Temple's inequality for a quartic-plus-sextic potential in three dimensions

A particle in three dimensions has H = −∇² + V with V = r⁶/10 + 4r⁴ (ħ²/2m = 1). E₀ is its lowest energy with angular momentum ℓ = 1. Enclose E₀ from the mean and variance of H in simple states, with a proved bound on the next level.

Bounds are rounded outwards (lower ones down, upper ones up), and energy variances are rounded up. Gaps and percentages come from the rounded numbers as printed.

Writing ψ = rYf(r), with Y a spherical harmonic, makes f a radial function in 5 dimensions, with ∇²f = f″ + 4f′/r and weight r⁴.

Let E₁ be the next level in this sector. The harmonic potential V₀ = 9r² has levels eₙ = 3(4n + 5). Since
  V − V₀ + 81/16 = r⁶/10 + 4r⁴ − 9r² + 81/16 = 4(r² − 9/8)² + r⁶/10 ≥ 0
min–max gives E₁ ≥ 27 − 81/16 = 351/16.

If E₁ ≥ ρ, then (H − E₀)(H − ρ) ≥ 0, so a state of mean energy η < ρ and variance σ² gives Temple's bounds η − σ²/(ρ − η) ≤ E₀ ≤ η. Take ρ = 351/16.

For f = φ = e^(−3r²/2), (H − 15)f = (r⁶/10 + 4r⁴ − 9r²)φ. Averaging over the normalized φ², ⟨rⁿ⁺²⟩/⟨rⁿ⟩ = (n + 5)/6, so ⟨r²⟩ = 5/6, ⟨r⁴⟩ = 35/36, ⟨r⁶⟩ = 35/24, ⟨r⁸⟩ = 385/144, ⟨r¹⁰⟩ = 5005/864 and ⟨r¹²⟩ = 25025/1728. Then
  (f, (H − 15)f) = ⟨r⁶/10 + 4r⁴ − 9r²⟩ = 7/48 + 35/9 − 15/2 = −499/144
  ‖(H − 15)f‖² = ⟨r¹²/100 + 4r¹⁰/5 + 71r⁸/5 − 72r⁶ + 81r⁴⟩ = 1001/6912 + 1001/216 + 5467/144 − 105 + 315/4 = 38003/2304
so η = 15 − 499/144 = 1661/144 and σ² = 38003/2304 − (499/144)² < 4.49. Thus E₀ ≥ 1661/144 − 4.49/(351/16 − 1661/144) > 11.10.

So 11.10 ≤ E₀ ≤ 11.54, a gap of 3.9% of the height above the bottom of the well. Numerically (uncertified) E₀ ≈ 11.410. On the same scale the lower bound misses it by 2.7%, and the upper by 1.1%. With the numerical E₁ ≈ 25.87 for ρ, this state would give about 11.222 (uncertified).